A Delsarte–Yudin test of the axes through an eigenspace embedding of the affine polar graph VO⁺(6, 2) as a ground state of 1/r⁶ on ℝP²⁷

N = 64 undirected axes in ℝ²⁸ act as classical particles. Two at an angle θ have the distance r = sin θ. The energy E sums 1/r⁶ over all 2016 pairs, and E₀ is its minimum. The candidate is the axes through the vertices of the affine polar graph VO⁺(6, 2), which is distance-regular with intersection array {35, 16; 1, 20}, projected on the eigenspace −5 of its adjacency matrix and normalized.

Bounds are rounded outwards (lower ones down, upper ones up).

A vertex has 35, 28 others at graph distances 1, 2. The eigenvalue equation for the inner products t_i at distance i reads 35t₁ = −5, 1 + 18t₁ + 16t₂ = −5t₁, so they are −1/7, 1/7. Their squares sum to 16/7 over all vertices, which confirms the dimension 64/(16/7) = 28. For axes these inner products are squared.

With t = cos²θ, a pair has f(t) = 1/(1 − t)³. The zonal polynomials of ℝP²⁷ are P₁ = (28t − 1)/27, P₂ = (320t² − 60t + 1)/261, P₃ = (13056t³ − 5440t² + 480t − 5)/8091, … Decimals are calculated from unrounded values, and then rounded.
t | partners n | f | P₁ | P₂ | P₃
1/49 | 63 | 117649/110592 | −1/63 | −73/208887 | 0.00032643
So E/N = ½ Σ n f = 823543/24576. The candidate's structure factors S_k = 1 + Σ n P_k are S₁ = 0, S₂ = 9728/9947, S₃ = 1.0206, so it's a 1-design. Any configuration's S_k are sums of squares, and for h = Σ c_k P_k,
2E/N = 64c₀ − h(1) + Σ n (f − h) + Σ_(k≥1) c_k S_k.
A bound needs h ≤ f and c₁, c₂, … ≥ 0.

Equality needs h to touch f at the candidate's value of t, tangentially. That takes degree 1, which the design's strength covers. At t = 1/49, f = 117649/110592 and f′ = 3.2579216, so the tangent is h = 1.1136773 + (823543/262144) P₁. The slack f − h = (2401/1769472)(t − 1/49)²(4737 − 6370t + 2401t²)/(1 − t)³ is nonnegative on [0, 1).

Hence E₀/N ≥ (64c₀ − h(1))/2 ≈ (64 × 1.1136773 − 117649/27648)/2. Both slack sums vanish exactly on the candidate, so it is a ground state, and 33.51005 ≤ E₀/N ≤ 33.51006. Newton's products have no negative coefficient on P₁, P₂, …, so the proof works for every f with nonnegative derivatives: the candidate is universally optimal in Cohn and Kumar's sense.